Cutting a 10-site piece of the triangular lattice into fragments: lower bounds in the Hubbard model

The sites, with one orbital each, lie on a triangular grid:

   1   2   3   4
 5       6       7
           8   9  10

The 12 nearest-neighbour bonds are 1–2–3–4, 8–9–10, 1–5, 2–6, 3–6, 4–7, 6–8, 7–9 and 7–10. The Hamiltonian is H = −t Σ hᵢⱼ + Σ εᵢnᵢ + U Σ nᵢ↑nᵢ↓, where hᵢⱼ = Σσ (c†ᵢσ cⱼσ + h.c.) hops along a bond. Here t = 1 and U = 8, so energies are in units of t. The site energy εᵢ is −2 on site 1, and 0 elsewhere.

We bound E₀, the lowest energy of this finite lattice model with 10 electrons, using interacting pieces of at most five sites.

Bounds are rounded outwards (lower ones down, upper ones up, after a tiny safety margin that can shift even round values). Gaps and percentages come from the printed numbers.

From above, the best determinant found, which breaks spin symmetry with |n↑ − n↓| up to 0.96, gives −4.511 and a Lanczos vector of spin 0 over 63,504 determinants gives E₀ ≤ −5.459, with a hopping energy of −6.55. For a lower bound, put xᵢ = nᵢ − 1 and qᵢ = xᵢ²/2. Since Σxᵢ = 0, the on-site terms equal 8Σqᵢ − 2x₁ − 2, and any multiple μΣxᵢ can be subtracted. If H is cut into pieces, E₀ is at least the sum of their lowest eigenvalues, each taken over all electron numbers N and spins S (Anderson's bound).

Start with the bonds. Each term is shared equally among those of the 12 pieces that contain it. Here μ = 0, which leaves a constant of −2. Like pieces share a row.

piece | how many | N, S | energy ≥
−h₁₂ + 4q₁ + (8/3)q₂ − x₁ | 1 | 2, 0 | −0.9801
−h₁₅ + 4q₁ + 8q₅ − x₁ | 1 | 2, 0 | −0.6185
−h₂₃ + (8/3)(q₂ + q₃) | 4 | 2, 0 | −1.0704
−h₃₄ + (8/3)q₃ + 4q₄ | 6 | 2, 0 | −0.9368

So E₀ ≥ −2 − 0.9801 − 0.6185 − 4×1.0704 − 6×0.9368 = −13.5010. The pieces' ground states disagree: ⟨q₁⟩ is 0.045 in {1, 5} but 0.101 in {1, 2} (the symmetry-averaged trial state has 0.044). Moving a little of a term to the piece where it contributes the higher energy raises the sum.

The next table tunes the shares, then adds a free-electron piece that spans the whole graph (its minimum is −Σ|one-electron levels|), and then lets overlapping pieces trade terms Sᵢ·Sⱼ, xᵢxⱼ and longer hops that cancel in the sum. Each entry has its own tuned μ. A piece that lies inside a larger one is dropped.

pieces | how many | sites in each | equal | tuned | free piece | trades | gap/hopping energy | seconds
bonds | 12 | 2 | −13.501 | −13.301 | −11.385 | −11.385 | 90% | 1.7
stars (a site and its neighbours) | 8 | 3–4 | −7.338 | −6.211 | −6.211 | −6.123 | 10% | 4.0
connected triples | 15 | 3 | −8.545 | −6.889 | −6.889 | −6.727 | 19% | 3.2
connected sets of four | 19 | 4 | −8.174 | −6.191 | −6.191 | −6.019 | 8.5% | 9.9
bonds with all their neighbours | 9 | 5 | −6.837 | −5.790 | −5.790 | −5.707 | 3.8% | 14

For the bonds with all their neighbours, the three steps remove 76%, 0% and 6% of the equal shares' gap.

Here is a whole certificate on the bonds with all their neighbours, with the shares from the column “tuned” rounded. Here μ = 0.05, which leaves a constant of −2. Copies are images under the symmetry (3↔6, 4↔8, 7↔9). A piece's slack is its mean in the symmetry-averaged trial state less its bound.

piece | copies | N, S | energy ≥ | slack
0.01q₂ + 0.02q₃ | 2 | 2, 0 or 2, 1 | −0.001 | 0.002
−(h₁₂ + h₁₅) − 0.41(h₂₃ + h₂₆) − 0.17h₃₆ + 8(q₁ + q₅) + 6.28q₂ + 0.63(q₃ + q₆) − 2.05x₁ − 0.21x₂ − 0.27(x₃ + x₆) − 0.05x₅ | 1 | 5, 1/2 | −1.043 | 0.074
−0.42h₂₃ − 0.16h₂₆ − 0.67h₃₄ − 0.41h₃₆ − 0.27h₄₇ + 0.84q₂ + 6.6q₃ + 3.68q₄ + 0.73q₆ + 0.11q₇ + 0.08x₂ + 0.15x₃ + 0.09x₆ + 0.02x₇ | 2 | 5, 1/2 | −0.604 | 0.084
−0.01(h₂₃ + h₂₆ + h₃₆) + 0.02q₂ + 0.06(q₃ + q₆) | 1 | 3, 1/2 | −0.013 | 0.006
−0.33(h₃₄ + h₉,₁₀) − 0.72h₄₇ − 0.49h₇₉ − 0.65h₇,₁₀ − 0.04q₃ + 4.32q₄ + 7.34q₇ + 0.39q₉ + 3.93q₁₀ − 0.02(x₃ + x₁₀) − 0.05x₄ − 0.06x₇ − 0.01x₉ | 2 | 6, 0 | −0.760 | 0.047
−0.01(h₄₇ + h₈₉) − 0.02(h₇₉ + h₇,₁₀ + h₉,₁₀) + 0.16(q₇ + q₉) + 0.14q₁₀ − 0.01x₁₀ | 1 | 6, 0 | −0.024 | 0.003

So E₀ ≥ −2 − 2×0.001 − 1.043 − 2×0.604 − 0.013 − 2×0.760 − 0.024 = −5.810. The slacks of all copies add up to 0.349, which is this certificate's gap up to rounding, and 48% of that lies in the piece on {2, 3, 4, 6, 7} and its image. The best entry in the table of all the cuts gives −5.707 ≤ E₀ ≤ −5.459.